Energy bounds for the spin-1 Heisenberg chain with bonds from the substitution A → ABB, B → AAA

An infinite chain has spins Sₙ of length 1 (ħ = 1). A bond of type A adds Sₙ·Sₙ₊₁ to H, and one of type B adds 0.25 Sₙ·Sₙ₊₁. Each site adds 0.5 (Sᶻₙ)². The letters are those of the infinite word that A → ABB, B → AAA generates. Bound the ground-state energy per site, e.

Bounds are rounded outwards (lower ones down, upper ones up). Gaps come from the printed bounds.

The word begins ABBAAAAAAABBABBABBABBABB. The letter counts transform by [[1, 3], [2, 0]], with leading eigenvalue 3, so A and B have frequencies 3/5 and 2/5. Counting longer words in the substituted ones gives theirs likewise. Share each term equally among the windows of three spins that hold it. H is the sum of the windows' operators, so e is at least the mean of their lowest levels.

bonds | frequency | operator | lowest level
AA | 2/5 | 0.5 S₁·S₂ + 0.5 S₂·S₃ + (1/6) (Sᶻ₁)² + (1/6) (Sᶻ₂)² + (1/6) (Sᶻ₃)² | −1.2678
AB | 1/5 | 0.5 S₁·S₂ + 0.125 S₂·S₃ + (1/6) (Sᶻ₁)² + (1/6) (Sᶻ₂)² + (1/6) (Sᶻ₃)² | −0.8329
BA | 1/5 | 0.125 S₁·S₂ + 0.5 S₂·S₃ + (1/6) (Sᶻ₁)² + (1/6) (Sᶻ₂)² + (1/6) (Sᶻ₃)² | −0.8329
BB | 1/5 | 0.125 S₁·S₂ + 0.125 S₂·S₃ + (1/6) (Sᶻ₁)² + (1/6) (Sᶻ₂)² + (1/6) (Sᶻ₃)² | −0.1866

So e ≥ −0.8776.

On four spins equal shares give −0.8476. Shares may depend on the word, if they still add up along the chain. These optimized and rounded ones do better:

bonds | frequency | operator | lowest level
AAA | 1/3 | 0.25 S₁·S₂ + 0.5 S₂·S₃ + 0.25 S₃·S₄ + 0.25 (Sᶻ₂)² + 0.25 (Sᶻ₃)² | −1.1964
AAB | 1/15 | 0.25 S₁·S₂ + 0.75 S₂·S₃ + 0.25 S₃·S₄ + 0.25 (Sᶻ₂)² + 0.5 (Sᶻ₃)² + 0.25 (Sᶻ₄)² | −1.3550
ABB | 1/5 | 0 | 0
BAA | 1/15 | 0.25 S₁·S₂ + 0.75 S₂·S₃ + 0.25 S₃·S₄ + 0.25 (Sᶻ₁)² + 0.5 (Sᶻ₂)² + 0.25 (Sᶻ₃)² | −1.3550
BAB | 2/15 | 0.25 S₁·S₂ + S₂·S₃ + 0.25 S₃·S₄ + 0.25 (Sᶻ₁)² + 0.5 (Sᶻ₂)² + 0.5 (Sᶻ₃)² + 0.25 (Sᶻ₄)² | −1.5999
BBA | 1/5 | 0 | 0

So e ≥ −0.7928.

From above, cut the chain into blocks in symmetrized ground states, so that cut bonds average to zero. For example, open blocks have ground energies −1.414 for A, −0.140 for B, −3.485 for AAA, −2.432 for AAB, −1.621 for ABB and −1.558 for BAB. Optimized cuts give e ≤ −0.565 for blocks of up to 2 spins, −0.664 for 4, −0.677 for 6, −0.724 for 8 and −0.732 for 10. With up to six, the main blocks are AAAAA (27% of the spins), ABBAB (26%) and BABBA (14%). After 6 substitutions A and B become blocks of 729 and 729 spins that tile the chain with the frequencies of A and B. On them, matrix-product states of bond dimension 16 have energies of at most −561.65 and −508.81, so the mean energy over the mean length gives e ≤ −0.741.

In the optimized lower bounds below, each window may pass to the next any operator on their common spins, which can beat the shares printed above. A gap is the distance to −0.741, as a fraction of that bound's depth below the infinite-temperature energy of 1/3.

spins | words | equal shares | gap | optimized | gap | time
3 | 4 | −0.8776 | 13% | −0.824 | 7.7% | 0.2 s
4 | 6 | −0.8476 | 9.9% | −0.791 | 4.7% | 0.8 s
5 | 8 | −0.817 | 7.1% | −0.767 | 2.4% | 10 s

Hence −0.767 ≤ e ≤ −0.741. The lower bound comes from the optimized windows of five spins in this table, by a separate certificate that is not printed.